Effective mass along ∇x from the ground state's density, in a rhombohedral lattice with space group R32

In the infinite continuum, H = −∇² + (∇²√ρ)/√ρ has ground state √ρ, where

ρ = 1 − 0.2 C₁ − 0.06 C₂
C₁ = cos(x + z) + cos(y − z) + cos(x − y − z)
C₂ = sin(2x − y) − sin(x − 2y) − sin(x + y)

The coordinates are the phases of the reciprocal basis vectors, in which ∇² = ∂x² + ∂x∂y + ∂y² + 0.25∂z². For small k along ∇x the lowest band is φ|k|². Bound φ = m/m*, which is also a mean-field condensate's superfluid fraction at this density.

Bounds are rounded outwards (lower ones down, upper ones up). Percentages come from the printed numbers.

For periodic u, the state √ρ exp(iκ(x + u)) has energy κ²J, where J = ⟨ρ|∇(x + u)|²⟩ is a mean over the cell. The best u is exact to order κ², so φ = min J. Subdividing the cell proves 0.39 ≤ ρ ≤ 1.61, so φ ≥ 0.39. By Cauchy–Schwarz, any conserved current also gives a lower bound. A uniform one gives φ ≥ 1/⟨1/ρ⟩ ≥ 0.92. At fixed x, ρ averages to 1, so no u(x) improves on φ ≤ 1.

Any u has a residual r = ∇·ρ∇(x + u), and correcting it would lower J by exactly ⟨r (−∇·ρ∇)⁻¹ r⟩. Replacing ρ there by its extremes puts the minimum between J − R/0.39 and J − R/1.61, where R = ⟨r (−∇²)⁻¹ r⟩. These 16 waves are needed, with −∇²f = tf:

wave | t | mean square
f₁ = sin(x + z) | 1.25 | 1/2
f₂ = sin(y − z) + sin(x − y − z) | 1.25 | 1
f₃ = cos(2x − y) − cos(x + y) | 3 | 1
f₄ = cos(y − z) − cos(x − y − z) | 1.25 | 1
f₅ = sin(x − 2z) | 2 | 1/2
f₆ = sin(y + 2z) + sin(x − y + 2z) | 2 | 1
f₇ = sin(2x − y) + sin(x + y) | 3 | 1
f₈ = cos(2y + z) − cos(2x − 2y + z) | 4.25 | 1
f₉ = sin(2x + 2z) | 5 | 1/2
f₁₀ = sin(2y − 2z) + sin(2x − 2y − 2z) | 5 | 1
f₁₁ = cos(3x − y + z) − cos(2x + y + z) | 7.25 | 1
f₁₂ = cos(3x − 2y − z) − cos(x + 2y − z) | 7.25 | 1
f₁₃ = cos(2x − 3y − z) − cos(x − 3y + z) | 7.25 | 1
f₁₄ = sin 3x | 9 | 1/2
f₁₅ = sin 3y + sin(3x − 3y) | 9 | 1
f₁₆ = sin(4x − 2y) + sin(2x + 2y) | 12 | 1

∇x·∇C₁ = −f₁ − 0.5 f₂ and ∇x·∇C₂ = 1.5 f₃. So u = 0 has r = 0.2 f₁ + 0.1 f₂ − 0.09 f₃ and R = 0.2²×(1/2)/1.25 + 0.1²×1/1.25 + 0.09²×1/3 ≈ 0.02670, giving 0.931 ≤ φ ≤ 0.984. Next vary u in f₁, f₂ and f₃.

−∇·(C₁∇f₁) = (1/2) f₆ + (3/4) f₇ + (5/4) f₉
−∇·(C₂∇f₁) = (1/8) f₄ − (5/8) f₈ − (11/8) f₁₁
−∇·(C₁∇f₂) = f₅ − (1/2) f₆ + (3/4) f₇ + (5/4) f₁₀
−∇·(C₂∇f₂) = (1/8) f₄ − (5/8) f₈ − (11/8) f₁₂ + (11/8) f₁₃
−∇·(C₁∇f₃) = −(3/4) f₄ − (3/2) f₈ + (9/4) f₁₁ + (9/4) f₁₂
−∇·(C₂∇f₃) = (3/4) f₇ − (9/2) f₁₄ − (9/4) f₁₅ + 3 f₁₆

With coefficients c₁, c₂ and c₃, J = 1 − 0.2 c₁ − 0.2 c₂ + 0.18 c₃ + 0.625 c₁² + 1.25 c₂² + 3 c₃². Near its minimum, u = 0.16 f₁ + 0.08 f₂ − 0.03 f₃ has J ≈ 0.97330 and
r = 0.0063 f₄ + 0.016 f₅ + 0.008 f₆ + 0.03465 f₇ + 0.04 f₉ + 0.02 f₁₀ − 0.0267 f₁₁ − 0.0201 f₁₂ + 0.0066 f₁₃ + 0.0081 f₁₄ + 0.00405 f₁₅ − 0.0054 f₁₆.
Then R ≈ 0.000936 (its largest parts being 43% from f₇, 17% from f₉ and 11% from f₁₁), so 0.9709 ≤ φ ≤ 0.9728. The best u has the symmetry of ∇x·∇ρ, and all such waves up to a cutoff give:

symmetrized waves in u | J ≤ | φ ≥ | φ ≤ | width/(1 − φ) | time
9 with t ≤ 3 | 0.97277 | 0.97161 | 0.97249 | 3.2% | 1 ms
24 with t ≤ 5.25 | 0.97249 | 0.97196 | 0.97236 | 1.4% | 1 ms
55 with t ≤ 11 | 0.972279 | 0.972240 | 0.972270 | 0.11% | 14 ms
138 with t ≤ 19.25 | 0.97226216 | 0.97226113 | 0.97226191 | 0.0028% | 8 ms

So 1.02852944 ≤ m*/m ≤ 1.02853027. Second order in ρ − 1 gives 1 − 0.02670, which is provably too high, by about 3.7% of 1 − φ. Along ∇z, φ lies in [0.9876, 0.9877], so that direction is lighter.

Changing the modulation gives:

ρ | second order | certified φ
1 − 0.1 C₁ − 0.03 C₂ | 0.9933 | [0.9932, 0.9933]
1 − 0.06 C₂ | 0.9973 | [0.9972, 0.9973]
1 − 0.2 C₁ | 0.9760 | [0.9751, 0.9752]